Energy bounds for the spin-½ Heisenberg–XX chain with period-doubling bonds

An infinite chain has spins Sₙ of length ½ (ħ = 1). A bond of type A adds Sₙ·Sₙ₊₁ to H, and one of type B adds 0.5 (SˣₙSˣₙ₊₁ + SʸₙSʸₙ₊₁). The letters are those of the infinite word that A → AB, B → AA generates. Bound the ground-state energy per site, e.

Bounds are rounded outwards (lower ones down, upper ones up). Gaps come from the printed bounds.

The word begins ABAAABABABAAABAAABAAABAB. The letter counts transform by [[1, 2], [1, 0]], with leading eigenvalue 2, so A and B have frequencies 2/3 and 1/3. Counting longer words in the substituted ones gives theirs likewise. Share each term equally among the windows of three spins that hold it. H is the sum of the windows' operators, so e is at least the mean of their lowest levels.

bonds | frequency | operator | lowest level
AA | 1/3 | 0.5 S₁·S₂ + 0.5 S₂·S₃ | −0.5
AB | 1/3 | 0.5 S₁·S₂ + 0.25 (Sˣ₂Sˣ₃ + Sʸ₂Sʸ₃) | −0.3906
BA | 1/3 | 0.25 (Sˣ₁Sˣ₂ + Sʸ₁Sʸ₂) + 0.5 S₂·S₃ | −0.3906

So e ≥ −0.4271.

On four spins equal shares give −0.4385. Shares may depend on the word, if they still add up along the chain. These optimized and rounded ones do better:

bonds | frequency | operator | lowest level
AAA | 1/6 | 0.3 S₁·S₂ + 0.4 S₂·S₃ + 0.3 S₃·S₄ | −(5 + 2√7)/20 ≈ −0.5146
AAB | 1/6 | 0.3 S₁·S₂ + 0.7 S₂·S₃ + 0.25 (Sˣ₃Sˣ₄ + Sʸ₃Sʸ₄) | −0.6018
ABA | 1/3 | 0 | 0
BAA | 1/6 | 0.25 (Sˣ₁Sˣ₂ + Sʸ₁Sʸ₂) + 0.7 S₂·S₃ + 0.3 S₃·S₄ | −0.6018
BAB | 1/6 | 0.25 (Sˣ₁Sˣ₂ + Sʸ₁Sʸ₂) + S₂·S₃ + 0.25 (Sˣ₃Sˣ₄ + Sʸ₃Sʸ₄) | −0.7812

So e ≥ −0.4166.

On five spins equal shares give −0.4146. These optimized and rounded ones do better:

bonds | frequency | operator | lowest level
AAAB | 1/6 | 0.24 S₁·S₂ + 0.46 S₂·S₃ + 0.68 S₃·S₄ + 0.22 (Sˣ₄Sˣ₅ + Sʸ₄Sʸ₅) | −0.7567
AABA | 1/6 | 0.04 S₁·S₂ + 0.06 S₂·S₃ + 0.04 (Sˣ₃Sˣ₄ + Sʸ₃Sʸ₄) + 0.02 S₄·S₅ | −0.0706
ABAA | 1/6 | 0.02 S₁·S₂ + 0.02 (Sˣ₂Sˣ₃ + Sʸ₂Sʸ₃) + 0.06 S₃·S₄ + 0.04 S₄·S₅ | −0.0675
ABAB | 1/6 | 0.02 S₁·S₂ + 0.12 (Sˣ₂Sˣ₃ + Sʸ₂Sʸ₃) + 0.48 S₃·S₄ + 0.12 (Sˣ₄Sˣ₅ + Sʸ₄Sʸ₅) | −0.3837
BAAA | 1/6 | 0.22 (Sˣ₁Sˣ₂ + Sʸ₁Sʸ₂) + 0.68 S₂·S₃ + 0.46 S₃·S₄ + 0.24 S₄·S₅ | −0.7567
BABA | 1/6 | 0.12 (Sˣ₁Sˣ₂ + Sʸ₁Sʸ₂) + 0.48 S₂·S₃ + 0.14 (Sˣ₃Sˣ₄ + Sʸ₃Sʸ₄) + 0.02 S₄·S₅ | −0.3855

So e ≥ −0.4035.

From above, cut the chain into blocks in symmetrized ground states, so that cut bonds average to zero. For example, open blocks have ground energies −0.750 for A, −0.250 for B, −1.616 for AAA, −1.185 for AAB, −1.516 for ABA and −0.873 for BAB. Optimized cuts give e ≤ −0.37499 for blocks of up to 2 spins, −0.3956 for 4, −0.3967 for 6, −0.3978 for 8, −0.3979 for 10, −0.3985 for 12 and −0.3986 for 14. With up to six, the main blocks are ABAAA (38% of the spins), AAABA (37%) and AAA (17%). After 10 substitutions A and B become blocks of 1024 and 1024 spins that tile the chain with the frequencies of A and B. On them, matrix-product states of bond dimension 16 have energies of at most −409.55 and −409.55, so the mean energy over the mean length gives e ≤ −0.39995.

In the optimized lower bounds below, each window may pass to the next any operator on their common spins, which can beat the shares printed above. A gap is the distance to −0.39995, as a fraction of |e| ≈ 0.39995.

spins | words | equal shares | gap | optimized | gap | time
3 | 3 | −0.4271 | 6.8% | −0.4271 | 6.8% | 0.1 s
4 | 5 | −0.4385 | 9.6% | −0.4165 | 4.1% | 0.3 s
5 | 6 | −0.4146 | 3.7% | −0.4030 | 0.76% | 0.6 s
6 | 8 | −0.417 | 4.3% | −0.4026 | 0.66% | 1 s
7 | 10 | −0.4099 | 2.5% | −0.40076 | 0.20% | 15 s

Hence −0.40076 ≤ e ≤ −0.39995. The lower bound comes from the optimized windows of seven spins in this table, by a separate certificate that is not printed.